Delsarte–Yudin bounds for 22 particles on the sphere S⁴ with the attractive–repulsive power law r⁴ − 2r³

N = 22 classical particles lie on the unit sphere in ℝ⁵, and r is the chord between two. The energy E sums r⁴ − 2r³ over all 231 pairs, and E₀ is its minimum. Particles may coincide.

Bounds are rounded outwards (lower ones down, upper ones up). Gaps and the slack on the trial come from the printed bounds.

Write r⁴ − 2r³ as f(t), with t = x·y = 1 − r²/2. The zonal polynomials of S⁴ are P₁ = t, P₂ = (5t² − 1)/4, P₃ = (7t³ − 3t)/4, P₄ = (21t⁴ − 14t² + 1)/8, P₅ = (33t⁵ − 30t³ + 5t)/8, … By the addition theorem, each structure factor S_k = 1 + (1/11) Σ_pairs P_k(t) is a sum of squares. For h = Σ c_k P_k,
E = 242 c₀ − 11 h(1) + Σ_pairs (f − h) + 11 Σ_(k≥1) c_k S_k,
so E₀ ≥ 242 c₀ − 11 h(1) if h ≤ f and c₁, c₂, … ≥ 0. Numerically f = −1.30 + 0.312 P₁ + 1.41 P₂ − 0.256 P₃ − 0.0827 P₄ − 0.0360 P₅ − 0.0185 P₆ + … The negative P₃ term rules out h = f.

Linear programs find h, and interval arithmetic proves h ≤ f. The dual optimum (uncertified) gives a particle w partners at each contact point t, and its first negative S_k shows the least degree worth trying next.
degree | t (w) with w ≥ 0.01 | f(t) | lower bound | next S_k ≤ −0.002 (k ≤ 20) | seconds
1 | −0.048 (21) | −1.676 | −387.1 | S₂ = −4.2 | 0.04
2 | −0.2 (18.3), 1 (2.7) | −1.676, 0 | −338.02 | – | 0.08

The best of 300 descents puts the particles on 6 sites, to within r = 0.02: 4 sites holding 4 and 2 sites holding 3. Pairs of sites lie at t = −0.245 (×1), −0.207 (×8), −0.182 (×6). Its S_k start 0.13, 0.049, 6.2, 4.8, 2.0, 3.6. Its verified energy gives −338.02 ≤ E₀ ≤ −336.98. Random positions average −299.20, so the correlation energy (the amount that the upper bound saves) is 37.78. Relative to the correlation energy, the gap is 133% at degree 1 and 2.8% at 2.

A short certificate is exactly
h = −1.397 + 0.262 P₁ + 1.134 P₂,
with h ≤ f proved on 16 subintervals. It has h(1) = −0.001 against f(1) = 0, so E₀ ≥ −338.07. Its slack on the trial is 1.09. From unrounded values, the S_k supply 92.5% of that, including S₁ (35.7%) and S₂ (56.8%). The table shares out the rest, assigning the trial's pairs to the nearest local minimum of f − h.
t | P₁, P₂ | f | h | pairs | share of slack
−0.2 | −0.2, −0.2 | −1.6761 | −1.6762 | 201 | 4.7%
1 | 1, 1 | 0 | −0.0010 | 30 | 2.8%

The same h gives E₀ ≥ −0.6985N² + 0.0005N for every N.
N | lower | trial's sites × occupancy | upper
20 | −279.39 | 2×4 + 4×3 | −278.30
21 | −308.03 | 3×4 + 3×3 | −306.81
22 | −338.07 | 4×4 + 2×3 | −336.98
23 | −369.495 | 5×4 + 1×3 | −368.808
24 | −402.3240 | 6×4 | −402.2707

Must particles come close? If all pairs have r ≥ r₀, h ≤ f is only needed there, and degree 20 gives E ≥ −337.92 for r₀ = 0.05, E ≥ −337.62 for r₀ = 0.1 and E ≥ −336.60 for r₀ = 0.2. The last exceeds the upper bound, so every ground state has a pair with r < 0.2.